Closed-walk bounds for the Γ-matrix Kitaev model on a modulated diamond lattice, K = (1, 3, 2, 1)

Spins 3/2, each with five anticommuting Hermitian matrices Γ that square to 1, sit on an infinite diamond lattice with a periodic pattern of couplings. Its 3D cell has six sites (A1, A2, B1, B2, C1, C2), and C2(1,0,−1) is C2 shifted by (1,0,−1) cells. Each cell's twelve bonds form four symmetry classes:
class 1, K₁ = 1: A1–A2 (making dimers)
class 2, K₂ = 3: B1–C1, B2–C2(1,0,−1) (making dimers)
class 3, K₃ = 2: A1–B1, A1–B1(1,0,0), A1–B1(0,1,0), A2–B2, A2–B2(0,1,0), A2–B2(−1,1,0) (making sheets)
class 4, K₄ = 1: C1–C2, C1–C2(1,0,0), C1–C2(0,1,0) (making sheets)
A site uses a different Γ for each of its bonds in H = Σ K ΓᵢΓⱼ. Bound the ground-state energy per site, e, without assuming a flux sector.

Bounds are rounded outwards (lower ones down, upper ones up). Gaps come from the printed bounds.

Kitaev's mapping turns H into free Majorana fermions with conserved bond signs uᵢⱼ = −uⱼᵢ = ±1. For the best signs, e = −⟨|ε|⟩/2, averaged over the eigenvalues ε of Mᵢⱼ = iKuᵢⱼ. Row sums show |ε| ≤ 9. The moments μₙ = ⟨εⁿ⟩ count closed walks, and odd loops cancel against their reverses. Let w₁, w₂, w₃, w₄, w₅, w₆, w₇ be the mean product of iu around these loops, from −1 (π flux) to 1:
w₁: A1–B1–C1–C2(1,0,0)–C1(1,0,0)–B1(1,0,0), six hexagons a cell
w₂: A2–B2–A2(1,−1,0)–B2(1,0,0)–A2(1,0,0)–B2(0,1,0), two hexagons a cell
w₃: A1–A2–B2(0,1,0)–A2(0,1,0)–A1(0,1,0)–B1(0,1,0), three hexagons a cell
w₄: C1–C2(1,0,0)–C1(1,0,0)–C2(1,1,0)–C1(0,1,0)–C2(0,1,0), one hexagon a cell
w₅: A1–B1–C1–C2(1,0,0)–C1(1,−1,0)–B1(1,−1,0)–A1(1,−1,0)–B1(1,0,0), six octagons a cell
w₆: A1–A2–B2–A2(1,−1,0)–B2(1,0,0)–A2(1,0,0)–A1(1,0,0)–B1(1,0,0), six octagons a cell
w₇: A1–B1(1,0,0)–C1(1,0,0)–C2(1,0,0)–C1–C2(0,1,0)–C1(0,1,0)–B1(0,1,0), six octagons a cell
With ΣK² = 13 at A1, 21 at B1 and 12 at C1,
  μ₂ = 46/3
  μ₄ = 1246/3
  μ₆ = 39007/3 + 432w₁ + 256w₂ + 96w₃ + 2w₄
  μ₈ = 1324054/3 + 36288w₁ + 26624w₂ + 9728w₃ + 176w₄ + 2304w₅ + 1024w₆ + 576w₇
  μ₁₀ = 47316766/3 + 2170800w₁ + 1850880w₂ + 688640w₃ + 11070w₄ + 256320w₅ + 130560w₆ + 61200w₇ + 167050v
where −1 ≤ v ≤ 1 averages the 144 further loops a cell that 10 steps can trace.

Cauchy–Schwarz gives e ≥ −√μ₂/2 ≥ −1.9579. An even polynomial that touches t = |ε| from above at 5/2 and 6 uses more:
  314100 + 76981t² − 1592t⁴ + 16t⁶ − 294780t = (2t − 5)²(t − 6)²(349 + 68t + 4t²) ≥ 0.
Averaging gives 294780⟨|ε|⟩ ≤ 1041302 + 6912w₁ + 4096w₂ + 1536w₃ + 32w₄, which is at most 1053878, at w₁ = 1, w₂ = 1, w₃ = 1 and w₄ = 1. So e ≥ −526939/294780 > −1.7876.

For a trial sector, take u = 1 along each bond as listed, but −1 on A1–B1, A2–B2(0,1,0) and C1–C2, repeated in every cell. Then w₁ = 1, w₂ = 1, w₃ = 1, w₄ = 1, w₅ = 1, w₆ = 1 and w₇ = 1, and this sector has μ₄ = 1246/3 and μ₆ = 41365/3. Hölder's inequality gives e ≤ −√(μ₂³/μ₄)/2 ≤ −1.4730, and polynomials under |ε| of degree 8, 12 and 32 give −1.6086, −1.6444 and −1.6993. An uncertified band sum is −1.7096.

Any even polynomial above |ε| on [0, 9] bounds e from below once every loop is given its worst flux. A linear program picks one of each degree, and Sturm's theorem checks it. The last two columns describe the uncertified optimum, and like the gap they use the loop relations.
degree | loop types | e ≥ | with loop relations | relative gap to −1.6993 | touches at t | w₁, w₂, w₃, w₄
2 | 0 | −1.9579 | −1.9579 | 15% | 3.9 | –
4 | 0 | −1.8834 | −1.8834 | 11% | 3.5, 9.0 | –
6 | 4 | −1.7875 | −1.7875 | 5.2% | 2.5, 5.9 | 1, 1, 1, 1
8 | 7 | −1.7760 | −1.7727 | 4.3% | 2.3, 5.6, 9.0 | 1, 1, 1, 1
10 | 26 | −1.7523 | −1.7418 | 2.5% | 1.6, 4.6, 6.7 | 1, 1, 1, 1
12 | 90 | −1.7516 | −1.7360 | 2.2% | 1.5, 4.4, 6.6, 9.0 | 1, 1, 1, 1
Two loops of type 1 merge into one of type 5, whose sign is their product. That relation requires 2w₁ − w₅ ≤ 1. Without the relations, the optimum at degree 8 has w₁ = 1 and w₅ = −1, which makes the left side 3.

The best lower bound is the table's entry for degree 12 with loop relations, from a separate polynomial that isn't printed. So −1.7360 ≤ e ≤ −1.6993. At degree 12 with the loop relations, w₁ ≤ −0.6 would force e ≥ −1.6989, so over 20% of those hexagons have zero flux. The 0.0367 between the bounds is too wide for this energy argument to fix the sign of w₁, w₂ or w₃. Only w₁, w₂ and w₃ were tested in this way.